From density inequalities to an energy bound: Ho¹⁸⁺

Ho¹⁸⁺ (indium-like holmium) has 49 electrons and a fixed nucleus, with H = Σᵢ(−½∇ᵢ² − 67/rᵢ) + W (continuum, nonrelativistic, atomic units), where W sums 1/rᵢⱼ over 1176 pairs. A state with density ρ has kinetic energy T ≥ K∫ρ^(5/3) with K = 2.235 (Lieb–Thirring, with Frank, Hundertmark, Jex and Nam's constant), and ⟨W⟩ ≥ D(ρ) − C∫ρ^(4/3) with C = 1.68 (Lieb–Oxford), where D is the Hartree energy. Use them to bound Ho¹⁸⁺'s lowest energy E.

Bounds are rounded outwards (lower ones down, upper ones up). Gaps and percentages come from the printed numbers.

The Hartree–Fock determinant [Kr] 4d¹⁰ 4f³ ⁴I° gives E ≤ −11953. It has T = 11953 against K∫ρ^(5/3) = 8837, and a repulsion 240 below its Hartree energy against the allowance C∫ρ^(4/3) = 522 (ρ spherically averaged). So Lieb–Thirring gives away 3116, or 26% of T, and Lieb–Oxford 282.

Without W, Lieb–Thirring gives E ≥ −1.471 × 67² × 49^(1/3) ≥ −24164, where the exact shells give −67²(2/2 + 8/8 + 18/18 + 21/32) ≥ −16413. To keep W, use D(ρ) ≥ ∫Vρ − D(σ), which drops D(ρ − σ) ≥ 0. Here σ is a sum of Gaussians of charges q and radii a, with the potential V = Σq erf(r/a)/r. Then E ≥ 49μ − D(σ) + ∫min[Kρ^(5/3) − Cρ^(4/3) − (67/r − V + μ)ρ], minimized over ρ at each point. With (q, a) = (0.82, 0.0072), (4.9, 0.034), (15.9, 0.11), (27.3, 0.31) and μ = −23, E ≥ −18572. That is still 2159 below the bare shells.

Instead, apply Lieb–Thirring only to a share ε of T, just to tame the concave term, and keep the rest exact. As f(ρ) = εKρ^(5/3) − Cρ^(4/3) ≥ −C²ρ/(4εK), that costs about εT + 49C²/(4εK) = 11953ε + 15.5/ε, which suggests ε ≈ 0.036. The full bound is best at ε = 0.035, which leaves 49 electrons in h = −0.4825∇² − 67/r + V − C²/(0.14K), a shift of about 9.02. Then (q, a) = (1.3, 0.013), (5.4, 0.052), (16.6, 0.15), (25.9, 0.45) gives D(σ) ≤ 4005.33 (the unrounded sum of self-energies near 51.9, 224, 733, 595 and cross terms near 148, 162, 84.4, 637, 348, 1023) and, per electron, the lower bounds 1s² −1971.24, 2s² −333.55, 2p⁶ −318.23, 3s² −92.13, 3p⁶ −85.40, 3d¹⁰ −72.94, 4s² −36.29, 4p⁶ −33.63, 4d¹⁰ −28.89, 4f³ −22.99, so E ≥ −8577.25 − 4005.33 ≥ −12583.

A better line under f is a tangent to its convex envelope g, taken at the local value of σ: f(ρ) ≥ g(σ) + g′(σ)(ρ − σ). For ε = 0.05, g = f above ρ = (C/(2εK))³ = 425, where the determinant has about 12 electrons. Now h = −0.475∇² − 67/r + V + g′(σ), with (q, a) = (0.15, 0.0065), (1.2, 0.015), (5.5, 0.054), (16.2, 0.15), (25.9, 0.44). The tables give its terms at a few radii (adding V's parts as rounded), and then its filled levels beside the unscreened ones.

r | σ | V | g′(σ)
0.01 | 57100 | 15 + 79 + 114 + 122 + 66 = 396 | 190
0.02 | 17200 | 7 + 56 + 110 + 121 + 66 = 360 | 66.3
0.05 | 3490 | 3 + 24 + 89 + 117 + 66 = 299 | 8.88
0.1 | 808 | 1 + 12 + 55 + 106 + 65 = 239 | −4.71
0.2 | 190 | 0.7 + 6.0 + 27.5 + 76.2 + 62.1 = 172.5 | −6.31
0.5 | 15 | 0.3 + 2.4 + 11.0 + 32.4 + 46.2 = 92.3 | −6.31
1 | 0.312 | 0.1 + 1.2 + 5.5 + 16.2 + 25.9 = 48.9 | −6.31

subshell | electrons | −67²/(1.9n²) | determinant's orbital energy | level ≥
1s | 2 | −2363 | −1938 | −1900.14
2s | 2 | −591 | −330 | −326.32
2p | 6 | −591 | −315 | −313.27
3s | 2 | −263 | −88.1 | −89.45
3p | 6 | −263 | −81.3 | −83.41
3d | 10 | −263 | −68.8 | −72.00
4s | 2 | −148 | −30.3 | −33.92
4p | 6 | −148 | −27.5 | −31.43
4d | 10 | −148 | −22.3 | −26.87
4f | 3 | −148 | −16.3 | −20.91

With D(σ) ≤ 3996.87 (the unrounded sum of self-energies near 1.38, 38.3, 223, 698, 608 and cross terms near 12.4, 17.1, 18.3, 9.96, 133, 146, 79.7, 631, 363, 1018) and ∫[σg′(σ) − g(σ)] ≤ 158.03, E ≥ −8319.75 − 3996.87 − 158.03 ≥ −12475. Other shares, with σ refitted, give:

ε | constant shift: E ≥ | tangent: E ≥ | gain
0.01 | −13381 | −13381 | none
0.03 | −12594 | −12540 | 54
0.1 | −13172 | −12581 | 591
0.2 | −14722 | −12924 | 1798

Evaluating each step in the determinant splits the gap (uncertified):

step | constant, ε = 0.035 | tangent, ε = 0.05
Lieb–Oxford | 282 | 282
Lieb–Thirring on εT | 109 | 156
replacing f by a line | 229 | 77
D(ρ − σ) | 1 | 1
the rest (orbital relaxation, mesh and rounding) | 9 | 6

The pointwise, constant and tangent bounds miss the determinant by 55%, 5.3% and 4.4% of its energy. In the last, Lieb–Oxford causes 54% of the gap. The bound −12475 closes 88% of the bare shells' gap. Onsager's smearing, which needs no share of T, gives the best bound, E ≥ −12181. The pointwise, constant and tangent bounds took 0.5, 0.9 and 4 seconds, but the constant one started from the σ of Onsager's bound, which took 3.